Six neutrons in the 0j15/2 shell with a Gaussian force: bounds on the lowest I = 13 level

Six neutrons occupy one j = 15/2 orbit, a finite basis of 16 states. In MeV,
H = −2 n₀ − 1.66 n₂ − 1.09 n₄ − 0.54 n₆ − 0.12 n₈ + 0.23 n₁₀ + 0.64 n₁₂ + 1.48 n₁₄,
where n_J counts the pairs of angular momentum J = 0, 2, …, 14. The pair energies come, scaled and rounded, from an attraction ∝ exp(−r²/μ²) in even partial waves, and a repulsion half as strong in odd ones, with μ = 2 in units of the oscillator length. Bound E, the lowest of the 17 levels with total spin I = 13.

After allowing for any numerical error, bounds are rounded outwards (lower ones down, upper ones up), and the certificate's collected terms down. Gaps and percentages come from the printed numbers.

⟨H⟩ depends only on the mean n_J ≥ 0, so minimizing it under any conditions that every state obeys bounds E from below. There are 6·5/2 = 15 pairs, so E ≥ 15·(−2) = −30. Written as a sum over pairs, I² fixes X = 6 n₂ + 20 n₄ + 42 n₆ + 72 n₈ + 110 n₁₀ + 156 n₁₂ + 210 n₁₄ at I(I + 1) + 6·4·j(j + 1) = 182 + 1530 = 1712. These sum rules give −1.63, at n₀ ≈ 6.85 and n₁₄ ≈ 8.15.

The square of the rank-k multipole operator (k = 2, …, 15) can't be negative. Recoupled into pairs, it is G_k = 6 + 2 Σ R_k(J) n_J ≥ 0, with R_k(J) = −16{15/2 15/2 J; 15/2 15/2 k} (a 6j symbol). With v particles unpaired (the seniority), the quasi-spin Casimir gives n₀ = (6 − v)(12 − v)/32. The levels divide into 4 with v = 4 and 13 with v = 6, so n₀ ≤ 1/2.

Of these 15 inequalities the minimum violates eight. Each step imposes the violated one that raises the bound most. Only the closest runners-up are named, and bounds come from the unrounded minima.
1. G₃ = 6 − (881790 n₀ + 642694 n₂ + 194470 n₄ − 236642 n₆ − 400722 n₈ − 164970 n₁₀ + 294294 n₁₂ + 248430 n₁₄)/440895 is −12.3 there. Imposing G₃ ≥ 0 gives E ≥ 1.38, at n₀ ≈ 2.098, n₁₀ ≈ 6.536 and n₁₂ ≈ 6.366. In its place, G₁₅ (which was −7.7) would give −0.14, n₀ ≤ 1/2 would give −0.16 and G₇ (which was −10) would give −0.39.
2. Imposing n₀ ≤ 1/2 gives E ≥ 1.58, at n₀ = 1/2, n₂ ≈ 1.86, n₁₀ ≈ 5.90 and n₁₂ ≈ 6.74. In its place, G₁₁ (which was −3.0) would give 1.49, G₉ (which was −2.4) would give 1.49 and G₂ (which was −1.5) would give 1.39.
3. G₂ = 6 + (3570 n₀ + 3074 n₂ + 2010 n₄ + 602 n₆ − 798 n₈ − 1710 n₁₀ − 1526 n₁₂ + 490 n₁₄)/1785 is −1.2 there. Imposing G₂ ≥ 0 gives E ≥ 1.62, at n₀ = 1/2, n₂ ≈ 2.057, n₁₀ ≈ 5.989, n₁₂ ≈ 5.823 and n₁₄ ≈ 0.6307. In its place, G₁₀ (which was −0.79) would give 1.62.
4. G₁₀ = 6 + (1560090 n₀ − 747270 n₂ + 527850 n₄ − 449190 n₆ + 474810 n₈ − 515014 n₁₀ − 244902 n₁₂ − 12054 n₁₄)/780045 is −0.763 there. Imposing G₁₀ ≥ 0 gives E ≥ 1.64, at n₀ = 1/2, n₂ ≈ 1.99, n₈ ≈ 0.506, n₁₀ ≈ 5.18, n₁₂ ≈ 6.29 and n₁₄ ≈ 0.534.
Now all 15 hold. For a certificate, subtract the conditions with rounded multipliers, collect terms, and give all 15 pairs the lowest coefficient:
H ≥ H − 0.2528 G₃ − 0.2292 (1/2 − n₀) − 0.02686 G₂ − 0.0354 G₁₀ − 0.01431 (X − 1712)
≥ 22.4937 − 1.3898 n₀ − 1.3897 n₂ − 1.3189 n₄ − 1.2654 n₆ − 1.3897 n₈ − 1.3896 n₁₀ − 1.3896 n₁₂ − 1.3895 n₁₄
≥ 22.4937 − 15·1.3898 ≥ 1.64.
Leaving out one group at a time, the linear program falls to −0.11 without the odd-rank G_k, to 1.52 without seniority and to 1.58 without the even-rank G_k.

Trial states in this sector bound E from above. One of greatest G₂, with n_J ≈ 0.37, 1.12, 1.59, 2.18, 1.44, 1.53, 2.07, 4.70, gives E ≤ 2.95. The best I = 13 vector in 134 determinants (20 ms), with n_J ≈ 0.44, 1.37, 1.06, 1.00, 1.67, 2.77, 3.52, 3.18, gives E ≤ 2.55. The best vector's excess of 0.91 MeV over 1.64 comes from the certificate's terms (multiplier times value in the unrounded state), led by 0.2528·1.61 for G₃ (45%), 0.02686·5.23 for G₂ (15%), 0.0354·3.73 for G₁₀ (15%), 0.1244·1.00 for n₆ (14%) and 0.0709·1.06 for n₄ (8%).

For O of the form a†a†a† (T1) or a†a†a (T2), the three-body terms of O†O + OO† ≥ 0 cancel, which leaves 40 matrix conditions on the n_J, of size ≤ 8. Step 4 violates 16, above all T2 at rank 11/2. That one implies 116 n₀ + 24 n₂ + 129 n₄ − 8 n₆ + 84 n₈ − 30 n₁₀ − 27 n₁₂ + 22 n₁₄ ≥ 0, where step 4 has −165, and this cut alone gives 1.73. With all 40, a minimum (uncertified) has n_J ≈ 0.50, 1.89, 0.51, 0.00, 1.56, 3.99, 4.38, 2.18.
conditions | E ≥ | gap | time
sum rules | −1.63 | 236% | <1 ms
linear program | 1.64 | 51% | 2 ms
+ T1 | 1.71 | 47% | 30 ms
+ T2 | 2.05 | 28% | 70 ms
Gaps to the upper bound are shares of the 1.77 MeV of binding below 4.32, the mean energy of all states. So 2.05 ≤ E ≤ 2.55 MeV, with the lower bound from the T2 row, whose own certificate isn't printed.

Nearby spins have these numbers of levels, two lower bounds and upper bound.
I | levels | linear program | + T1, T2 | E ≤
9 | 19 | 0.34 | 0.75 | 1.38
10 | 24 | 0.48 | 0.86 | 1.49
11 | 18 | 0.93 | 1.34 | 1.84
12 | 23 | 1.15 | 1.51 | 1.96
13 | 17 | 1.64 | 2.05 | 2.55
14 | 19 | 1.93 | 2.29 | 2.73
15 | 15 | 2.48 | 2.87 | 3.43
16 | 16 | 2.93 | 3.33 | 3.84
A further trial vector, of unrestricted spin, puts the ground state at or below −0.71. Run on all 30 possible spins, listed or not, the linear program leaves I ≤ 4 for it, the least bound among the rest being −0.50 at I = 5. Adding T1 and T2 proves that I = 0, the least bound among the rest being −0.62 at I = 2.